Particular solutions in a notched hexagon

The vertices are A(0, 0), B(2, 1), C(5, 3), D(2, 3), E(2, 5) and F(0, 3), anticlockwise. Enclose the lowest eigenvalues of the continuum −∇² with hard walls.

Bounds are rounded outwards (lower ones down, upper ones up), and the relative error ε is rounded up.

In polar coordinates about a corner, with θ = 0 on the next side and continuous across the polygon, write [ν] = J_ν(1.61r) sin νθ. If ν is a multiple of 180°/angle, this vanishes on both adjacent sides. The sum u of the terms below solves −∇²u = 1.61²u exactly, and is fitted to be small on the walls. Every fit starts from an accurate finite-element estimate of the level.

corner | angle | terms | r, θ at (1.2, 2) | value there
A | 63.43° | 0.59[2.838] | 2.332, 32.5° | 0.2558
B | 172.87° | −0.99[1.041] − 0.08[2.082] + 0.78[3.124] + 0.31[4.165] | 1.281, 95.0° | −0.6281
C | 33.69° | 0.27[5.343] | 3.929, 14.7° | 0.0934
D | 270° | 1.31[2/3] − 0.09[4/3] − 0.37[2] − 0.13[8/3] + 0.82[10/3] + 0.26[4] | 1.281, 141.3° | 0.9043
E | 45° | −1.21[4] | 3.105, 30.1° | −0.4088
F | 135° | 1.35[4/3] + 0.69[8/3] + 0.57[4] | 1.562, 50.2° | 0.7881

side | u at its midpoint, corner by corner | proved bound on its size along the side
AB | 0.013 − 0.386 − 0.042 + 0.417 = 0.002 | 0.024
BC | −0.008 + 0.167 + 0.464 − 0.642 = −0.019 | 0.024
CD | −0.1041 + 0.3628 + 0.1853 − 0.4481 = −0.0041 | 0.018
DE | −0.1415 + 0.1684 − 0.0597 + 0.0345 = 0.0017 | 0.0082
EF | −0.0493 − 0.0032 − 0.0952 + 0.1378 = −0.0099 | 0.015
FA | 0.0843 + 0.0486 + 0.1611 − 0.2930 = 0.0010 | 0.020

On the disc of radius 1.2 about (1.2, 2), the angular mean of u is 1.005 J₀(1.61r), whose square integrates to 1.005²π×1.2²(J₀² + J₁²), with J₀ = 0.263 and J₁ = 0.580 at the rim. So ‖u‖ ≥ 1.36. Then ε = (wall maximum)√area/‖u‖ ≤ 0.024√10/1.36 ≤ 0.056, and Moler–Payne puts a level between 1.61²/(1 ± ε), in [2.45, 2.75]. It is λ₁, since finite elements prove λ₂ ≥ 5.82. Longer sums, with the wavenumber refitted, give:

terms | relative error ε | lower | upper | time
24 | 0.0082 | 2.577 | 2.620 | 0.2 s
32 | 0.0012 | 2.5959 | 2.6022 | 0.2 s
40 | 5.2×10⁻⁵ | 2.59890 | 2.59918 | 0.3 s
48 | 1.9×10⁻⁵ | 2.598989 | 2.599089 | 0.4 s

With one corner left out and all 40 terms placed at the others, ε is 0.72 without D (ν = 2/3), 0.029 without F (ν = 4/3), 0.015 without B (ν = 1.041), 0.00023 without E (ν = 4), 0.00011 without A (ν = 2.838) and 0.00011 without C (ν = 5.343).

Higher levels are enclosed in the same way, and numbered by finite-element bounds on their neighbours.

level | the one before ≤ | the next ≥ | ε, 48 terms | enclosure
2 | 2.60 | 5.87 | 2.4×10⁻⁵ | not identified
3 | 5.90 | 9.34 | 6.4×10⁻⁵ | 5.95621 to 5.95698
4 | 5.96 | 9.72 | 0.00014 | 9.5050 to 9.5077